Ground-state bootstrap of a soft mode with two components

On the whole of ℝ², with ħ = 1, H = ½(p_x² + p_y²) + V and
  V = −3(x² + y²) + 0.25(x² + y²)² + 0.25(x² + y²)³ − 3x².
Bound the ground energy E₀ on both sides.

Bounds, including derived ones, are rounded outwards (lower ones down, upper ones up). Widths and growth factors come from the printed numbers, and keep two significant digits.

Expanded, V = 0.25x⁶ + 0.75x⁴y² + 0.75x²y⁴ + 0.25y⁶ + 0.25x⁴ + 0.5x²y² + 0.25y⁴ − 6x² − 3y². The ground state is invariant under y → −y and x → −x. The partial derivatives of V are
  V_x = 1.5x⁵ + 3x³y² + 1.5xy⁴ + x³ + xy² − 12x
  V_y = 1.5x⁴y + 3x²y³ + 1.5y⁵ + x²y + y³ − 6y
Stationarity, ⟨[H, O]⟩ = 0, gives
  O = xp_x: ⟨p_x²⟩ = 1.5⟨x⁶⟩ + 3⟨x⁴y²⟩ + 1.5⟨x²y⁴⟩ + ⟨x⁴⟩ + ⟨x²y²⟩ − 12⟨x²⟩
  O = yp_y: ⟨p_y²⟩ = 1.5⟨x⁴y²⟩ + 3⟨x²y⁴⟩ + 1.5⟨y⁶⟩ + ⟨x²y²⟩ + ⟨y⁴⟩ − 6⟨y²⟩
So E₀ = ⟨ε⟩, with ε = x⁶ + 3x⁴y² + 3x²y⁴ + y⁶ + 0.75x⁴ + 1.5x²y² + 0.75y⁴ − 12x² − 6y².

Every state has ⟨O†O⟩ ≥ 0, and the ground state also has ⟨O†[H, O]⟩ ≥ 0, as O cannot lower its energy. For O = ∂_x + W, with a polynomial W, these are ⟨P⟩ ≥ 0 and ⟨N⟩ ≥ 0, where
  P = xV_x + W² − W_x, N = ½V_xx − 2WV_x + 0.5|∇W|², and likewise in the other variables.

From below:
  O = ∂_x − 1.3x + 0.7x³ + 0.1xy²: P₁ = 1.99x⁶ + 3.14x⁴y² + 1.51x²y⁴ − 0.82x⁴ + 0.74x²y² − 12.41x² − 0.1y² + 1.3
  O = ∂_y + 1.1x²y + 0.7y³: P₂ = 2.71x⁴y² + 4.54x²y⁴ + 1.99y⁶ + x²y² + y⁴ − 1.1x² − 8.1y²
  ε − 0.5P₁ − 0.5P₂ = 0.005x⁶ + 0.075x⁴y² − 0.025x²y⁴ + 0.005y⁶ + 1.16x⁴ + 0.63x²y² + 0.25y⁴ − 5.245x² − 1.9y² − 0.65
This equals −6.7 + Σ vᵀGv, where the positive pivots of G's Gaussian elimination show that it is a sum of squares:
  v = (y², x², 1), G = [0.22, 0.425, −1.04; 0.425, 1.1776, −2.6315; −1.04, −2.6315, 6.05], pivots ≈ 0.22, 0.36, 0.047
  v = (x³, x), G = [0.005, −0.0088; −0.0088, 0.018], pivots ≈ 0.0050, 0.0025
  v = (y³, x²y, y), G = [0.005, −0.0125, 0.015; −0.0125, 0.075, −0.11; 0.015, −0.11, 0.18], pivots ≈ 0.0050, 0.044, 0.015
Hence E₀ ≥ −6.7.

From above:
  O = ∂_x + 1.3x − 0.03xy²: N₃ = 0.09x⁶y² + 0.18x⁴y⁴ + 0.09x²y⁶ − 3.9x⁶ − 7.74x⁴y² − 3.84x²y⁴ + 1.15x⁴ + 1.1818x²y² + 0.75045y⁴ + 32.7x² + 0.461y² − 5.155
  O = ∂_y + 2.4y + 0.05x²y: N₄ = −0.15x⁶y² − 0.3x⁴y⁴ − 0.15x²y⁶ − 7.3x⁴y² − 14.5x²y⁴ − 7.2y⁶ + 0.75125x⁴ + 0.305x²y² − 1.05y⁴ + 0.62x² + 30.3y² − 0.12
  −ε − 0.31N₃ − 0.186N₄ = 0.209x⁶ + 0.7572x⁴y² + 0.8874x²y⁴ + 0.3392y⁶ − 1.2462325x⁴ − 1.923088x²y² − 0.7873395y⁴ + 1.74768x² + 0.22129y² + 1.62037
This equals 1.1 + 0.261x²y² + Σ vᵀGv:
  v = (y², x², 1), G = [0.1886605, 0.077956, −0.255855; 0.077956, 0.0437675, −0.12616; −0.255855, −0.12616, 0.52037], pivots ≈ 0.19, 0.012, 0.14
  v = (xy², x³, x), G = [0.8874, 0.3786, −1.17; 0.3786, 0.209, −0.645; −1.17, −0.645, 2], pivots ≈ 0.89, 0.047, 0.0094
  v = (y³, y), G = [0.3392, −0.488; −0.488, 0.733], pivots ≈ 0.34, 0.031
Hence E₀ ≤ −1.1.

From below:
  O = ∂_x − 3.1x + 1.3x³ + 0.8xy²: P₅ = 3.19x⁶ + 5.08x⁴y² + 2.14x²y⁴ − 7.06x⁴ − 3.96x²y² − 6.29x² − 0.8y² + 3.1
  O = ∂_x − 0.7x + x³ + 0.2xy²: N₆ = −3x⁸ − 6.6x⁶y² − 4.2x⁴y⁴ − 0.6x²y⁶ + 0.1x⁶ + 1.8x⁴y² + 1.7x²y⁴ + 33.65x⁴ + 11.38x²y² + 0.77y⁴ − 17.4x² + 0.36y² − 5.755
  O = ∂_y + 0.2y + x²y + 0.7y³: P₇ = 2.5x⁴y² + 4.4x²y⁴ + 1.99y⁶ + 1.4x²y² + 1.28y⁴ − x² − 8.06y² − 0.2
  O = ∂_y + 1.8y + 0.2x²y + 0.8y³: N₈ = −0.6x⁶y² − 3.6x⁴y⁴ − 5.4x²y⁶ − 2.4y⁸ − 5.8x⁴y² − 12.8x²y⁴ − 7y⁶ + 0.77x⁴ + 3.86x²y² + 12.63y⁴ + 0.86x² + 27.42y² − 1.38
  ε − 0.66P₅ − 0.035N₆ − 0.44P₇ − 0.001N₈ = 0.105x⁸ + 0.2316x⁶y² + 0.1506x⁴y⁴ + 0.0264x²y⁶ + 0.0024y⁸ − 1.1089x⁶ − 1.51x⁴y² − 0.3951x²y⁴ + 0.1314y⁶ + 4.23108x⁴ + 3.09544x²y² + 0.14722y⁴ − 6.80046x² − 1.96562y² − 1.755195
This equals −5.67 + Σ vᵀGv:
  v = (x²y² + y⁴, x⁴ − y⁴, y², x², 1), G = [0.129, 0.1158, −0.246, −0.612, 0.696; 0.1158, 0.105, −0.22, −0.55445, 0.631; −0.246, −0.22, 0.54322, 1.16072, −1.32081; −0.612, −0.55445, 1.16072, 2.96908, −3.40023; 0.696, 0.631, −1.32081, −3.40023, 3.914805], pivots ≈ 0.13, 0.0010, 0.073, 0.041, 0.0095
  v = (y³, x²y, y), G = [0.1834, 0.106, −0.263; 0.106, 0.154, −0.309; −0.263, −0.309, 0.676], pivots ≈ 0.18, 0.093, 0.033
Hence E₀ ≥ −5.67.

Give weight 1 to x and y and weight 3 to each momentum. Both conditions, for all O up to a total weight, and stationarity, for products of two such O, form a semidefinite program in the moments. Its least and greatest ⟨H⟩ bound E₀, and its duals are checked exactly. The width between the bounds is relative to the zero-point energy, E₀ − min V ≈ 4.24.

constraints | free moments | lower | upper | width | seconds
⟨V⟩ with position moments only | 9 | −9.5318 | none | — | 0.03
weight 3, without ⟨O†[H, O]⟩ ≥ 0 | 9 | −6.54 | none | — | 0.03
weight 3 (12 operators) | 12 | −6.54 | −1.67 | 1.1 | 0.05
weight 4 (21 operators) | 21 | −5.50 | −3.22 | 0.54 | 0.1
weight 5 (33 operators) | 31 | −5.347 | −4.88 | 0.11 | 0.2
weight 6 (51 operators) | 42 | −5.29506 | −5.260 | 0.0083 | 0.3
weight 7 (75 operators) | 57 | −5.294331 | −5.2861 | 0.0019 | 1
weight 8 (105 operators) | 75 | −5.29423576 | −5.2870 | 0.0017 | 2
weight 9 (145 operators) | 93 | −5.29423542 | −5.294219 | 3.9×10⁻⁶ | 9
weight 10 (195 operators) | 117 | −5.29423542 | −5.29423540 | 4.7×10⁻⁹ | 35

Trial states give E₀ ≤ −5.212 (Hartree product) and E₀ ≤ −5.2942340 (44 oscillator states a variable). The bootstrap's upper bound passes the first at weight 6.

With constraints left out at weight 7, each bound's distance from the opposite end of the best interval, [−5.29423542, −5.29423540], grows by the factor in brackets:

restriction | lower | upper
no product of two momenta | −5.29519 (×10) | −5.231 (×7.8)
no O above weight 3 mixes variables | −5.327 (×340) | −4.76 (×66)
⟨O†[H, O]⟩ ≥ 0 only to weight 6, stationarity kept | −5.29444 (×2.1) | −5.2857 (×1.0)
no O of weight 7 acts on x | −5.29504 (×8.4) | −5.272 (×2.7)
no O of weight 7 acts on y | −5.29483 (×6.2) | −5.268 (×3.2)

The same constraints bound other means. The further columns are uncertified.

mean of | certified at weight 7 | a loose optimum at weight 3, without ⟨O†[H, O]⟩ ≥ 0 | Hartree product state
x² | [1.978, 1.992] | 2.15 | 2.00
y² | [0.2106, 0.2131] | 0.20 | 0.19
x²y² | [0.37438, 0.37513] | 0.43 | 0.37
x⁴ | [4.661, 4.699] | 4.62 | 4.71
p_x² | [2.609, 2.676] | 1.64 | 2.69

The covariance of x² and y² is in [−0.0502, −0.0414], so they are anticorrelated. The variance of x is at least 1.978, so the dipole sum rule makes its polarizability at least 4 × 1.978² ≥ 15.649. The harmonic approximation min V + ½Σω, with min V ≈ −9.532 and ω ≈ 2.45, 6.56, gives −5.027, which is provably too high.